A two-dimensional exciton in a trap: a lower bound from the local energy, built term by term

Particles 1 and 2 move in the xy plane with masses 1 and 1 and charges −1 and 1, around a fixed centre. The distances of 1 and 2 from the centre are a and b, and from each other u. Throughout, ∇² stands for Σ∇ᵢ²/mᵢ and ∇f·∇g for Σ∇ᵢf·∇ᵢg/mᵢ, summed over the moving particles. Harmonic traps of frequencies 1 and 3 pull 1 and 2 towards the centre. E is the ground-state energy. In units with ħ = 1, in which the Coulomb energy of unit charges at unit distance is 1,
  H = −∇²/2 + V, with V = −1/u + a²/2 + 9b²/2.
A large variational calculation gives E ≈ 1.97412 (computed). The task is to prove a lower bound without a basis set.

The configurations are |a − b| ≤ u ≤ a + b. The cosines of the triangle's angles at 1, 2 and the centre are c₁ = (a² + u² − b²)/(2au), c₂ = (b² + u² − a²)/(2bu) and c = (a² + b² − u²)/(2ab). The lowest state is unique and has no nodes, so it is a function of a, b and u. With Δ = ∇²,
  |∇a|² = 1, |∇b|² = 1, |∇u|² = 2, ∇a·∇b = 0, ∇a·∇u = c₁, ∇b·∇u = c₂, Δa = 1/a, Δb = 1/b, Δu = 2/u.

The local energy of φ = exp(−S) is
  W = Hφ/φ = V + ΔS/2 − |∇S|²/2.
For any state ψ of this form, integration by parts gives ⟨ψ|H − W|ψ⟩ = ∫|∇ψ − ψ∇φ/φ|²/2 ≥ 0, so E ≥ inf W (Barta's inequality). Here S must be finite inside the region. It may have cusps, but no kink across a surface, which would add a delta function to W. W is concave in the coefficients of S, so optimizing them is a convex problem with one constraint for each configuration, and only a few constraints are active. Adding a multiple of f to S changes W at the rate Δf/2 − ∇S·∇f. It can raise the best bound by at most its coefficient times the sum of these rates, weighted by the active constraints' Lagrange multipliers. Limits are for ε → 0⁺. Where W diverges, the constraint is that its leading coefficient is not negative, and the rates are those of that coefficient. The rates use the printed coefficients. Multipliers and optimized values are only computed. The multipliers add up to 1, apart from those where W diverges, and negligible ones are left out. “Proved” means that W ≥ the bound, with its denominators cleared, was verified rigorously for all configurations by Bernstein subdivision. Proved bounds are rounded down, and the gaps and their percentages come from the bounds and E as printed.

Start with S = αu + βa² + γb², for which
  W = (α − 1)/u − α² + 2β + 2γ + (1 − 4β²)a²/2 − 2αβac₁ + (9 − 4γ²)b²/2 − 2αγbc₂.
With γ = 1.1, β = 0.3 and α = 1, E ≥ 0.93 is proved, which leaves a gap of 1.0 to the computed E.
At the optimum, the active constraints are:
  (1) a = 0.72, b = 0.49, u = 1.21 (in line on opposite sides of the centre): multiplier 1
  (2) a = ε, b = 2ε, u = ε (both at the centre, in line on the same side of the centre): εW → α − 1, multiplier 2.6

Each new term comes from a scan of simple ones, with constants sized from the variational wave function. Every candidate in turn is added, with all the coefficients roughly optimized, and one is picked by how much of the gap it closes, with a penalty for a long Δf. The other candidates shown are sampled afterwards, favouring those that gain, but leaving out any that beat it or nearly tie. Pairs of the candidates shown are tried too, though some may be skipped. A pair is kept only if it looks clearly better than those tried that include the term picked and have no tiny coefficient. The search also tries dropping a term that it added earlier, or changing any constant in it. These tries are reported only when they are adopted.

Round 1. About 180 candidates are tried for a term δf, including these:
  f = u², Δf = 8.
  f = ab/(5 + a + b + u), Δf = a/(b(5 + a + b + u)) + b/(a(5 + a + b + u)) − a(3 + 2c₂)/(5 + a + b + u)² − 2ab/(u(5 + a + b + u)²) − b(3 + 2c₁)/(5 + a + b + u)² + 4ab(2 + c₁ + c₂)/(5 + a + b + u)³. It makes εW → δ/24 at a = 0.5 + ε, b = ε, u = 0.5, so δ ≥ 0.
  f = abu/(5 + a + b + u)². It makes εW → δ/288 at a = 0.5 + ε, b = ε, u = 0.5, so δ ≥ 0.
  f = (b − u)²/(0.5 + a)², Δf = 2(b − u)/(b(0.5 + a)²) − 4(b − u)/(u(0.5 + a)²) + 2(3 − 2c₂)/(0.5 + a)² − 2(b − u)²/(a(0.5 + a)³) + 8c₁(b − u)/(0.5 + a)³ + 6(b − u)²/(0.5 + a)⁴. It makes εW → −δ/2 at a = 0.5 + ε, b = ε, u = 0.5, so δ ≤ 0.
  f = (b − u)²/(2 + a)², Δf = 2(b − u)/(b(2 + a)²) − 4(b − u)/(u(2 + a)²) + 2(3 − 2c₂)/(2 + a)² − 2(b − u)²/(a(2 + a)³) + 8c₁(b − u)/(2 + a)³ + 6(b − u)²/(2 + a)⁴. It makes εW → −2δ/25 at a = 0.5 + ε, b = ε, u = 0.5, so δ ≤ 0.
  f = u²/(2 + u), Δf = 8/(2 + u) − 10u/(2 + u)² + 4u²/(2 + u)³.
With all the coefficients optimized again:
  f | rates at (1), (2) | weighted sum | best δ | bound
  u² | −4.5, 0 | −4.5 | −0.16 | 1.57
  ab/(5 + a + b + u) | −0.16, 0 | −0.16 | no gain (meaning under about 1% of what is left to gain)
  abu/(5 + a + b + u)² | −0.028, 0 | −0.028 | no gain
  (b − u)²/(0.5 + a)² | −1.4, 0 | −1.4 | −0.042 | 1.01
  (b − u)²/(2 + a)² | −0.26, 0 | −0.26 | −0.77 | 1.12
  u²/(2 + u) | −1.4, 0 | −1.4 | −0.42 | 1.37
Keep u², so that S = αu + βa² + γb² + δu².
With δ = −0.16, γ = 1.28, β = 0.56 and α = 1, E ≥ 1.56 is proved, which leaves a gap of 0.41.
At the optimum, the active constraints are:
  (1) a = ε, b = 0.495 + ε, u = 0.495 (particle 1 at the centre, in line on the same side of the centre): multiplier 0.78
  (2) a = 0.05, b = 0.5, u = 0.45 (in line on the same side of the centre): multiplier 0.15
  (3) a = 3.62, b = 0.42, u = 3.2 (in line on the same side of the centre): multiplier 0.06
  (4) a = 2.43, b = 0.13, u = 2.3 (in line on the same side of the centre): multiplier 0.01
  (5) a = ε, b = 2ε, u = ε (both at the centre, in line on the same side of the centre): εW → α − 1, multiplier 1
Constraint (1) lies on a = ε, b = ε + ℓ, u = ℓ for some ℓ, where
  W → (α − 1)/ℓ + 2β + 2γ + 4δ + 9ℓ²/2 − (α + 2γℓ + 2δℓ)²/2 − (α + 2δℓ)²/2.

Round 2. About 180 candidates are tried for a term ηf, including these:
  f = (u − a)/(2 + b), Δf = −1/(a(2 + b)) + 2/(u(2 + b)) − (u − a)/(b(2 + b)²) − 2c₂/(2 + b)² + 2(u − a)/(2 + b)³. It makes εW → −η/5 at a = ε, b = 0.5 + ε, u = 0.5, so η ≤ 0.
  f = ln(3 + a² + u²), Δf = 4(9 + a² + b²)/(3 + a² + u²)².
  f = ln(5 + a² + b² + u²), Δf = 4(20 + 3a² + 3b²)/(5 + a² + b² + u²)².
  f = (u − a)²/(0.2 + b)², Δf = −2(u − a)/(a(0.2 + b)²) + 4(u − a)/(u(0.2 + b)²) + 2(3 − 2c₁)/(0.2 + b)² − 2(u − a)²/(b(0.2 + b)³) − 8c₂(u − a)/(0.2 + b)³ + 6(u − a)²/(0.2 + b)⁴. It makes εW → −50η/49 at a = ε, b = 0.5 + ε, u = 0.5, so η ≤ 0.
  f = ln(2 + a²), Δf = 8/(2 + a²)².
  f = ln(0.3 + b² + u²), Δf = 40(9 + 10a² + 10b²)/(3 + 10b² + 10u²)².
With all the coefficients optimized again:
  f | rates at (1), (2), (3), (4), (5) | weighted sum | best η | bound
  (u − a)/(2 + b) | −∞, −4.7, 0.67, 0.46, 0.25 | −∞ | −0.13 | 1.59
  ln(3 + a² + u²) | 0.86, 1.0, −1.8, −1.8, 0 | 0.69 | no gain
  ln(5 + a² + b² + u²) | 0.46, 0.53, −1.6, −1.4, 0 | 0.33 | no gain
  (u − a)²/(0.2 + b)² | −∞, −10, −3.8, −5.3, 0 | −∞ | no gain
  ln(2 + a²) | 1, 1.0, −1.9, −1.8, 0 | 0.80 | 0.12 | 1.59
  ln(0.3 + b² + u²) | −2.7, −2.3, −1.6, −2.0, 0 | −2.6 | −0.036 | 1.61
Keep ln(0.3 + b² + u²), so that S = αu + βa² + γb² + δu² + η ln(0.3 + b² + u²).
With η = −0.04, δ = −0.14, γ = 1.34, β = 0.547 and α = 1.04, E ≥ 1.59 is proved, which leaves a gap of 0.38.
At the optimum, the active constraints are:
  (1) a = 0.286, b = 0.59, u = 0.304 (in line on the same side of the centre): multiplier 0.58
  (2) a = 1.63, b = 0.189, u = 1.819 (in line on opposite sides of the centre): multiplier 0.23
  (3) a = 0.04, b = 0.24, u = 0.2 (in line on the same side of the centre): multiplier 0.19
  (4) a = 1.4/ε, b = 0.4/ε, u = 1/ε (both far away, in line on the same side of the centre): ε²W → −3.92β² − 5.6βδ − 0.32γ² + 1.6γδ − 4δ² + 1.7, multiplier 0.13

Round 3. About 180 candidates are tried for a term ζf, including these:
  f = ln(0.5 + b + u), Δf = 1/(b(0.5 + b + u)) + 2/(u(0.5 + b + u)) − (3 + 2c₂)/(0.5 + b + u)². It makes εW → ζ/2 at a = 0.5 + ε, b = ε, u = 0.5, so ζ ≥ 0.
  f = 1/(3 + a + b), Δf = −1/(a(3 + a + b)²) − 1/(b(3 + a + b)²) + 4/(3 + a + b)³. It makes εW → −2ζ/49 at a = 0.5 + ε, b = ε, u = 0.5, so ζ ≤ 0.
  f = ab/(2 + a + b + u), Δf = a/(b(2 + a + b + u)) + b/(a(2 + a + b + u)) − a(3 + 2c₂)/(2 + a + b + u)² − 2ab/(u(2 + a + b + u)²) − b(3 + 2c₁)/(2 + a + b + u)² + 4ab(2 + c₁ + c₂)/(2 + a + b + u)³. It makes εW → ζ/12 at a = 0.5 + ε, b = ε, u = 0.5, so ζ ≥ 0.
  f = (u − a)²/(2 + b)², Δf = −2(u − a)/(a(2 + b)²) + 4(u − a)/(u(2 + b)²) + 2(3 − 2c₁)/(2 + b)² − 2(u − a)²/(b(2 + b)³) − 8c₂(u − a)/(2 + b)³ + 6(u − a)²/(2 + b)⁴. It makes εW → −2ζ/25 at a = ε, b = 0.5 + ε, u = 0.5, so ζ ≤ 0.
  f = ln(0.5 + a² + b² + u²), Δf = 16(2 + 3a² + 3b²)/(1 + 2a² + 2b² + 2u²)².
With all the coefficients optimized again:
  f | rates at (1), (2), (3), (4) | weighted sum | best ζ | bound
  ln(0.5 + b + u) | −2.3, −0.82, 0.47, 0 | −1.4 | no gain
  1/(3 + a + b) | −0.017, 0.031, −1.2, 0 | −0.23 | −0.61 | 1.63
  ab/(2 + a + b + u) | 0.24, 0.34, 1.3, 0 | 0.46 | 0.092 | 1.62
  (u − a)²/(2 + b)² | 0.73, 0.071, 0.25, 0 | 0.49 | no gain
  ln(0.5 + a² + b² + u²) | 2.0, −2.5, 9.4, 0 | 2.4 | 0.085 | 1.68
Keep ln(0.5 + a² + b² + u²), so that S = αu + βa² + γb² + δu² + η ln(0.3 + b² + u²) + ζ ln(0.5 + a² + b² + u²).
With ζ = 0.08, η = −0.085, δ = −0.16, γ = 1.33, β = 0.549 and α = 1.01, E ≥ 1.67 is proved, which leaves a gap of 0.30.

So far, S = 1.01u + 0.549a² + 1.33b² − 0.16u² − 0.085 ln(0.3 + b² + u²) + 0.08 ln(0.5 + a² + b² + u²)
gives E ≥ 1.67. The gap is 29% of the first one. Optimized, all the terms give 1.68, and leaving out one that was added earlier would give:
  without u²: 1.09
  without ln(0.3 + b² + u²): 1.57

The search went further. Those steps are left out, as each gained little or was not proved, but they did lead to a better bound. The best one proved is E ≥ 1.71, which leaves a gap of 0.26, and comes from
  S = 1.015u + 0.539a² + 1.37b² − 0.12u² − 0.05 ln(0.3 + b² + u²) + 0.1 ln(0.5 + a² + b² + u²) − 0.15 ln(1 + b² + u²).